7 repelling beads joined by 9 springs

Classical beads a to g move in three dimensions. Each of the springs ab, bc, bd, be, bf, cd, de, df, dg has the energy r²/2, and each of the 21 pairs of beads adds 1/r, r being their distance. Springs can cross. Enclose the lowest energy E₀.

Bounds are rounded outwards (lower ones down, upper ones up), the best c down, and energies in other dimensions up. Gaps come from the printed bounds.

For any w > 0, 1/r ≥ m(w) − wr²/2 with m = (3/2)w^(1/3), and equality at w = 1/r³. Giving each pair a weight w leaves Σ m(w) plus a quadratic form in the positions, with the matrix Ω = L − L(w), where L is the springs' graph Laplacian and L(w) that of the weights. So Ω ⪰ 0 proves E₀ ≥ Σ m(w).

Equal weights. The degrees are 1, 5, 2, 5, 2, 2, 1, and det(λ − L) = λ(λ − 2)²(λ² − 7λ + 5)(λ² − 7λ + 7). Its lowest nonzero root, 0.8074, must cover the eigenvalue 7w of L(w), so w = 0.1153 (rounded down) and E₀ ≥ 15.33.

Paths. There are 9, 11, 1 pairs at graph distances D = 1, 2, 3. Try w = c/D³. By Cauchy–Schwarz a pair's r² is at most D times the sum of r² along a shortest path, so it loads each spring there by c/D², shared equally among such paths. The loads, divided by c, are
ab dg: 1 + 4/4 + 1/9 = 2.1111
bd: 1 + 2/4 + 1/9 = 1.6111
bc be bf cd de df: 1 + 2/4 = 1.5
Loads up to 1 keep Ω ⪰ 0, so c ≈ 0.4737. The unrounded c gives m ≈ 1.1693, 0.5846, 0.3898 and E₀ ≥ 17.34. Testing Ω directly allows c = 0.5717, for 18.46.

Free weights. E is convex in the Gram matrix of the beads, so its minimum in 6 dimensions is easy to find, and its unrounded distances give the best w, here rounded down.
pairs | D | r | w | m
ab dg | 1 | 1.347 | 0.409 | 1.11344
bc be bf cd de df | 1 | 1.166 | 0.63 | 1.28589
bd | 1 | 1.125 | 0.701 | 1.33249
ac ae af cg eg fg | 2 | 2.166 | 0.0984 | 0.69251
ad bg | 2 | 2.473 | 0.0661 | 0.60649
ce cf ef | 2 | 1.769 | 0.18 | 0.84693
ag | 3 | 3.820 | 0.0179 | 0.39238
Ω has the diagonal 0.212, 1.934, 0.183, 1.934, 0.183, 0.183, 0.212, and exact elimination finds only the positive pivots 0.212, 0.285, 0.106, 0.04, 0.002, 0.0009. So E₀ ≥ 19.5759. Weights of 14 digits (<0.01 s) give 19.582853, and with the best of 150 descents in 3D,
19.582853 ≤ E₀ ≤ 19.582854.

Relative to the upper bound, the gap is 22% with equal weights, 11% with paths, 5.7% with the best c and under 0.0001% with free weights. The relaxed optimum spans 3 dimensions (numerically), with Σx² = 7.93, 1.56, 1.56 along its principal axes. The best energies found in 1D (23.5594) and in 2D (20.1845) obey the same bound.